53 particles with the Coulomb repulsion 1/r in a periodic 2D cell

53 identical classical particles lie in a periodic cell of area 53, which is a square. They and their images interact by v(r) = 1/r, in a uniform neutralizing background. Enclose e₀, the least value of the energy per particle e.

Bounds, including those on the frustration, are rounded outwards (lower ones down, upper ones up) after allowing for numerical error, which can move even a round value. Gaps come from the printed bounds.

The edges are 7.28, 7.28, and the wave exp(2πik·x) with indices (n₁ n₂) has k² = q/53, where q = n₁² + n₂². Take Ewald's split v = s + w with s = erfc(√π r)/r, and let a hat denote the Fourier transform. Then e = b + ½ Σ s(r) + ½ Σ m ŵ(k). The first sum is over a particle's partners and images, averaged over particles, and the second over k ≠ 0, with m = |Σ exp(2πik·x)|²/2809. The constant is b = [−ŝ(0) − w(0)]/2 = −2. Both sums are nonnegative, so e₀ ≥ −2.0001.

A Bravais lattice fits if its reciprocal basis has integer indices with determinant ±53. The best found are:
basis | q | first three r (partners) | ½ Σ s | ½ Σ m ŵ | e, at most
(7 3) (6 −5) | 58, 61 | 1.046 (2), 1.073 (2), 1.107 (2) | 0.020004 | 0.020004 | −1.95999
(1 7) (7 −4) | 50, 65 | 0.971 (2), 1.107 (2), 1.174 (2) | 0.02311 | 0.02311 | −1.95378
(2 −7) (7 2) | 53, 53 | 1 (4), 1.414 (4), 2 (4) | 0.02493 | 0.02493 | −1.9501
(4 −5) (5 7) | 41, 74 | 0.88 (2), 1.182 (2), 1.266 (2) | 0.03504 | 0.03504 | −1.9299
None of 304 numerical descents beats the first.

Following Delsarte and Yudin, move a function g(x) = Σ g_k cos(2πk·x)/53 from the first sum to the second. Both stay nonnegative if g lies below s summed over images and g_k ≥ −ŵ(k), and the bound rises by [g₀ − g(0)]/2. Linear programs find g, and Taylor bounds on boxes prove the inequality. Gaps are relative to the 0.0400 between b and the upper bound. Unused waves have g_k = 0, so their ½ Σ m ŵ is dropped, which is listed for the best trial on the same scale. The relaxed (dual) optimum can give an unused wave an impossible m ≤ −0.002, and the first with k² < 5.5 is named.
q up to | waves | lower bound | gap | dropped | violated | seconds
17 | 56 | −1.9974 | 94% | 50% | m(3 3) = −0.82 | 0.2
34 | 108 | −1.9845 | 61% | 50% | m(6 0) = −0.024 | 0.2
58 | 184 | −1.9808 | 52% | 29% | m(8 3) = −0.11 | 0.2
117 | 372 | −1.96070 | 1.8% | under 0.1% | m(11 0) = −0.092 | 0.9 (second of two passes)
178 | 560 | −1.96023 | 0.60% | under 0.1% | m(12 6) = −0.059 | 1.5
265 | 844 | −1.96022 | 0.58% | under 0.1% | m(13 10) = −0.033 | 2.2
So −1.96022 ≤ e₀ ≤ −1.95999.

Some waves of the best certificate, with m averaged over those related by symmetry (uncertified; 0 means zero within the solvers' tolerance):
indices | number | q | k | ŵ | ŵ + g_k | m, relaxed | m, trial
(1 0) | 4 | 1 | 0.137 | 5.32 | 5.36 | 0 | 0
(1 1) | 4 | 2 | 0.194 | 3.22 | 3.26 | 0 | 0
(2 0) | 4 | 4 | 0.275 | 1.79 | 1.81 | 0 | 0
(6 2) | 8 | 40 | 0.869 | 0.0339 | 0.0147 | 0 | 0
(5 4) | 8 | 41 | 0.880 | 0.0312 | 0.0125 | 0 | 0
(6 3) | 8 | 45 | 0.921 | 0.0227 | 0.00642 | 0 | 0
(7 0) | 4 | 49 | 0.962 | 0.0166 | 0.0028 | 0 | 0
(5 5) | 4 | 50 | 0.971 | 0.0153 | 0.0024 | 0 | 0
(7 1) | 8 | 50 | 0.971 | 0.0153 | 0.0022 | 0 | 0
(6 4) | 8 | 52 | 0.991 | 0.0132 | 0.0014 | 0 | 0
(7 2) | 8 | 53 | 1.000 | 0.0122 | 0.00091 | 0 | 0
(7 3) | 8 | 58 | 1.046 | 0.00835 | 0 | 0.26 | 0.25
(6 5) | 8 | 61 | 1.073 | 0.00668 | 0 | 0.20 | 0.25
(8 0) | 4 | 64 | 1.099 | 0.00535 | 0 | 0.16 | 0
(7 4) | 8 | 65 | 1.107 | 0.00497 | 0 | 0.058 | 0
(8 1) | 8 | 65 | 1.107 | 0.00497 | 0 | 0.16 | 0.25
(8 2) | 8 | 68 | 1.133 | 0.00399 | 0.00018 | 0 | 0
(6 6) | 4 | 72 | 1.166 | 0.00299 | 0.00056 | 0 | 0
(8 3) | 8 | 73 | 1.174 | 0.00278 | 0.00064 | 0 | 0
(7 5) | 8 | 74 | 1.182 | 0.00259 | 0.00068 | 0 | 0
Over all waves, and from unrounded values, the trial's ½ Σ (ŵ + g_k) m is under 1% of the gap, and its pairs' s − g is the rest.

The infinite triangular crystal has e = −1.960516. This cell provably frustrates it, by between 0.00029 and 0.00053 per particle.